Spin conditions in density-matrix bounds: BiN at 3.8 Å, (10e, 8o)

The bond is stretched from 1.91 to 3.8 Å. H is the Coulomb Hamiltonian of 10 electrons in the 8 natural orbitals of a CASSCF/def2-SVP (core potential on Bi) solution, averaged equally over ³A₁ and ¹A₁, with 10 inner orbitals (5 a₁, 1 a₂, 2 b₁, 2 b₂) kept full. This finite model is defined by its integrals in double precision, and its lower bounds say nothing about the continuum.

Orbitals (C2v labels; main atomic weights):
1 (a₁): mainly s (σ); Bi 6s 53%, N 2s 46%
2 (a₁): mainly s (σ); N 2s 54%, Bi 6s 44%
3 (a₁): σ; N 2p 51%, Bi 6p 49%
4 (b₁), 5 (b₂): π; N 2p 50%, Bi 6p 50%
6 (b₁), 7 (b₂): π*; Bi 6p 50%, N 2p 50%
8 (a₁): σ*; Bi 6p 51%, N 2p 49%

The determinant Φ with occupations |22221010⟩ and unpaired spins up lies at −267.5209 hartree. E is H's lowest triplet eigenvalue, in millihartree (mEh) from there, and −E will be called the correlation energy. How much does each way of imposing the spin tighten the lower bound, and can the bounds order the triplet and the singlet of this H?

Energy bounds are rounded outwards (lower ones down, upper ones up). The gaps and percentages that follow come from the printed numbers.

⟨H⟩ is linear in the one- and two-electron density matrices (the moments), so its minimum under conditions that every state obeys is a lower bound, here certified in interval arithmetic. The minimizing moments are called the optimum. With annihilators a, occupations n = a†a and their total N, ⟨B†B⟩ ≥ 0 for any linear combination B of monomials aa (D), a†a† (Q) or a†a (G). For aaa (T1) or a†aa (T2), the three-electron terms cancel in ⟨B†B + BB†⟩ ≥ 0. T2′ is ⟨B†B + CC†⟩ ≥ 0, where C is of type a†aa and B adds single annihilators to it.

Full CI (360 ³A₁ functions) gives a state Ψ with the leading weights |22111111⟩ 0.158, |22212100⟩ 0.096, |22221010⟩ 0.096, |22201210⟩ 0.086, |22210120⟩ 0.086, |22122001⟩ 0.071 and occupations 2.000, 2.000, 1.144, 1.027, 1.027, 0.973, 0.973, 0.856. With such a weight, Φ may lie well above the Hartree–Fock determinant, which would make relative gaps look smaller. Ψ proves E ≤ −400.284 and is numerically exact, so a lower bound's gap to that is its own slack. The lowest singlet (¹A₁, led by |22211110⟩ 0.106, |22222000⟩ 0.090) is at most −400.781, the lowest quintet (⁵A₁, led by |22211110⟩ 0.228, |22112101⟩ 0.166) is at most −399.2 and the lowest septet (⁷A₁, led by |22111111⟩ 1.00) is at most −397.6.

With only ⟨X(N − 10)⟩ = 0, for X = 1 or a†a, every spin is admitted, so the singlet caps the bound at −400.781. ⟨X(S_z − 1)⟩ = 0 admits every S ≥ 1. ⟨S²⟩ = 2 on spin-averaged moments admits mixtures, such as 2/3 singlet and 1/3 quintet (2/3×0 + 1/3×6 = 2). Those trial states give 2/3×(−400.781) + 1/3×(−399.2) ≈ −400.3, which is close to E. One can also fix ⟨S²⟩ together with any S_z of the triplet. In the top component, S_z = 1, which is Ψ's and has 6 ↑ and 4 ↓ electrons, ⟨S₋S₊⟩ = 2 − 1×2 = 0, so ⟨XS₊⟩ = 0 as well.

Lower bounds on E, with gaps over the correlation energy (– was not run):
imposed | moments | DQG | DQG+T1 | DQG+T1+T2′ | seconds | ⟨S²⟩ at DQG
no spin | 352 | −402.49 (0.55%) | −401.205 (0.23%) | −400.803 (0.13%) | 0.4/0.7/3.9 | 1.37
S², averaged | 352 | −402.47 (0.55%) | −400.787 (0.13%) | −400.344 (0.015%) | 0.4/0.7/3.6 | 2.00
S_z = 1 alone | 876 | −401.164 (0.22%) | −400.589 (0.076%) | – | 1.5/3.5 | 2.90
S², S_z = 0 | 876 | −402.45 (0.54%) | −400.756 (0.12%) | – | 1.5/2.5 | 2.00
S², S_z = 1, S₊ | 876 | −401.049 (0.19%) | −400.508 (0.056%) | −400.304 (0.0050%) | 1.3/2.5/19 | 2.00

The top component closes 65% of the averaged DQG gap.

With S_z = 1 alone, the DQG optimum breaks ⟨XS₊⟩ = 0 for X = a†₆↓a₆↑.
term of XS₊ | Ψ | that optimum
a†₁↑a†₆↓a₆↑a₁↓ | 0.000 | 0.000
a†₂↑a†₆↓a₆↑a₂↓ | 0.000 | 0.000
a†₃↑a†₆↓a₆↑a₃↓ | −0.016 | −0.013
a†₄↑a†₆↓a₆↑a₄↓ | 0.010 | 0.113
a†₅↑a†₆↓a₆↑a₅↓ | −0.015 | 0.005
n₆↓ − n₆↑n₆↓ | 0.052 | 0.139
a†₆↓a†₇↑a₇↓a₆↑ | −0.015 | 0.020
a†₆↓a†₈↑a₈↓a₆↑ | −0.017 | −0.019
sum | −0.001 (0 before rounding) | 0.245

Even in the top component, the DQG optimum violates T1, for example on orbitals 4, 5 [π] and 6, 7 [π*]. Take B₁ = a₅↓a₅↑a₄↑ and B₂ = a₇↑a₆↓a₅↑ (braces are anticommutators).
rounded mean of | Ψ | DQG
{B₁†, B₁} = n₄↑n₅↑n₅↓ + (1−n₄↑)(1−n₅↑)(1−n₅↓) = 1 − n₄↑ − n₅↑ − n₅↓ + n₄↑n₅↑ + n₄↑n₅↓ + n₅↑n₅↓ | 0.283 | 0.254
{B₂†, B₂} = n₅↑n₆↓n₇↑ + (1−n₅↑)(1−n₆↓)(1−n₇↑) | 0.227 | 0.226
{B₁†, B₂} = −[n₅↑ + (1−n₅↑)]a†₄↑a†₅↓a₇↑a₆↓ = −a†₄↑a†₅↓a₇↑a₆↓ | 0.249 | 0.248
In the last column the cross term's size exceeds the Cauchy–Schwarz limit √(0.254×0.226) = 0.240. For B = B₁ − B₂, ⟨B†B + BB†⟩ = 0.254 + 0.226 − 2×0.248 = −0.016, against 0.012 in Ψ. Alone, this 2×2 block gains next to nothing.

There too, the DQG optimum violates T2, for example on orbitals 4, 5 [π] and 6, 7 [π*]. Take B₁ = a†₄↑a₇↓a₇↑ and B₂ = a†₆↓a₇↓a₅↓.
rounded mean of | Ψ | DQG
{B₁†, B₁} = (1−n₄↑)n₇↑n₇↓ + n₄↑(1−n₇↑)(1−n₇↓) = n₄↑ − n₄↑n₇↑ − n₄↑n₇↓ + n₇↑n₇↓ | 0.283 | 0.251
{B₂†, B₂} = n₅↓(1−n₆↓)n₇↓ + (1−n₅↓)n₆↓(1−n₇↓) | 0.227 | 0.225
{B₁†, B₂} = −[n₇↓ + (1−n₇↓)]a†₆↓a†₇↑a₅↓a₄↑ = −a†₆↓a†₇↑a₅↓a₄↑ | 0.249 | 0.248
In the last column the cross term's size exceeds the Cauchy–Schwarz limit √(0.251×0.225) = 0.238. For B = B₁ − B₂, ⟨B†B + BB†⟩ = 0.251 + 0.225 − 2×0.248 = −0.020, against 0.012 in Ψ. Alone, this 2×2 block gains next to nothing.

With averaged moments, the DQG optimum violates T1, for example on orbitals 3 [σ], 4 [π], 6 [π*] and 8 [σ*]. Take B₁ = a₈↓a₈↑a₄↑ and B₂ = a₈↑a₆↓a₃↑.
rounded mean of | averaged Ψ | DQG
{B₁†, B₁} = n₄↑n₈↑n₈↓ + (1−n₄↑)(1−n₈↑)(1−n₈↓) = 1 − n₄↑ − n₈↑ − n₈↓ + n₄↑n₈↑ + n₄↑n₈↓ + n₈↑n₈↓ | 0.289 | 0.504
{B₂†, B₂} = n₃↑n₆↓n₈↑ + (1−n₃↑)(1−n₆↓)(1−n₈↑) | 0.157 | 0.060
{B₁†, B₂} = −[n₈↑ + (1−n₈↑)]a†₄↑a†₈↓a₆↓a₃↑ = −a†₄↑a†₈↓a₆↓a₃↑ | 0.183 | 0.216
In the last column the cross term's size exceeds the Cauchy–Schwarz limit √(0.504×0.060) = 0.174. For B = B₁ − 2B₂, ⟨B†B + BB†⟩ = 0.504 + 4×0.060 − 4×0.216 = −0.120, against 0.185 in the averaged Ψ.

The singlet is bounded with averaged moments and ⟨S²⟩ = 0. With the top component's bounds and the two trial energies, that encloses its height above the triplet.
conditions | singlet ≥ | at least | at most
DQG | −402.210 | −402.210 − (−400.284) = −1.926 | −400.781 − (−401.049) = 0.268
DQG+T1 | −401.048 | −401.048 − (−400.284) = −0.764 | −400.781 − (−400.508) = −0.273
DQG+T1+T2′ | −400.802 | −400.802 − (−400.284) = −0.518 | −400.781 − (−400.304) = −0.477
DQG+T1 proves that the singlet is the lower of the two in these orbitals, and the last rung pins the splitting to a width of 0.041, or 8.2% of the trial energies' difference.